Two-mode Rabi model with a Stark term: second level of a sector

A doublet (σz = ±1, σ₊ = σ₋† = |↑⟩⟨↓|) couples to untruncated oscillators a and b. In units of a's quantum,
H = a†a + b†b + σz + 0.1σz a†a + 0.3(ab + a†b†)(σ₊ + σ₋).
Enclose the second-lowest eigenvalue E among the states that H connects to |0,0,↑⟩ (no quanta in a, none in b).

Bounds are rounded outwards (lower ones down, upper ones up). Gaps and percentage errors come from the printed numbers.

abσ₋ annihilates |0,0,↑⟩, and a†b†σ₋ and a†b†σ₊ alternately generate |0,0,↑⟩, |1,1,↓⟩, |2,2,↑⟩, |3,3,↓⟩, |4,4,↑⟩, …. In this chain d(n) = ⟨n|H|n⟩ and β(n) = ⟨n−1|H|n⟩², counting sites from 0.
|2j,2j,↑⟩: d(2j) = 2j + 2j + 1 + 0.1(2j) = 4.2j + 1, β(2j) = 0.09(2j)².
|2j+1,2j+1,↓⟩: d(2j+1) = (2j+1) + (2j+1) − 1 − 0.1(2j+1) = 3.8j + 0.9, β(2j+1) = 0.09(2j+1)².
Thus d = 1, 0.9, 5.2, 4.7, 9.4, 8.5, 13.6, 12.3, … and β = 0, 0.09, 0.36, 0.81, 1.44, 2.25, 3.24, 4.41, ….

For any weight q > 0, a link can lower the energy by at most qψ(n)² + (β/q)ψ(n−1)², by a completed square. So H ≥ diag R, with R(n) = d(n) − q(n) − β(n+1)/q(n+1) and q(0) = 0. For the tail, q(2j) = 2j and q(2j+1) = 2j+1 give
R(2j) = 4.2j + 1 − 2j − 0.09(2j+1) = 2.02j + 0.91,
R(2j+1) = 3.8j + 0.9 − (2j+1) − 0.09(2j+2) = 1.62j − 0.28.
Beyond site 4, R(n) ≥ R(5) = 2.96 ≥ x = 1.216, so there the pivots of H − x, eliminated inwards by p(n) = d(n) − x − β(n+1)/p(n+1), are at least q(n). From q(5) = 5, rounding down:
p(4): 8.184 − 2.25/5 → 7.734
p(3): 3.484 − 1.44/7.734 → 3.297
p(2): 3.984 − 0.81/3.297 → 3.738
p(1): −0.316 − 0.36/3.738 → −0.413
p(0): −0.216 + 0.09/0.413 → 0.001
With one negative pivot, Sylvester's law of inertia allows at most one level below x, so E ≥ 1.216.

Cutting the chain after site 4 can only raise each level (Ritz). At x = 1.219, rounding up:
p(4): 8.181 → 8.181
p(3): 3.481 − 1.44/8.181 → 3.305
p(2): 3.981 − 0.81/3.305 → 3.736
p(1): −0.319 − 0.36/3.736 → −0.415
p(0): −0.219 + 0.09/0.415 → −0.002
Two are negative, so E < 1.219.

Likewise, with more digits and enough sites to converge, for levels 1 to 3:
level | uncoupled | lower | upper
1 | 0.9 | 0.5956 | 0.5957
2 | 1 | 1.2174 | 1.2175
3 | 4.7 | 3.8594 | 3.8595
Levels 1 and 2 stay at least 0.621 apart.

Levels 1 to 3 have the mean spacing D ≈ 1.63. Each row is a separate certificate, whose pivots keep more digits than the worked ones.
last site kept | lower (pivots) | upper (chain cut there) | gap/D | time
1 | 1.191 | 1.255 | 0.039 | 3 ms
2 | 1.2172 | 1.2196 | 0.0015 | 3 ms
3 | 1.21736 | 1.21760 | 1.5e-4 | 4 ms
4 | 1.2174840 | 1.2174908 | 4.2e-6 | 4 ms
5 | 1.21748582 | 1.21748621 | 2.4e-7 | 3 ms
6 | 1.2174860171 | 1.2174860270 | 6.1e-9 | 4 ms

The uncertified eigenvector's largest weights are 65% on |0,0,↑⟩ and 34% on |1,1,↓⟩, with ⟨a†a⟩ ≈ 0.361, ⟨b†b⟩ ≈ 0.361 and ⟨σz⟩ ≈ 0.316. Second-order perturbation theory about site 0 gives 1 + 0.09/0.1 ≈ 1.900, which is too high by 42% of D. Fourth order adds (0.09/(−0.1)²)(0.09/(−0.1) − 0.36/4.2) ≈ −8.871, and the sum, −6.971, is too low by 502% of D.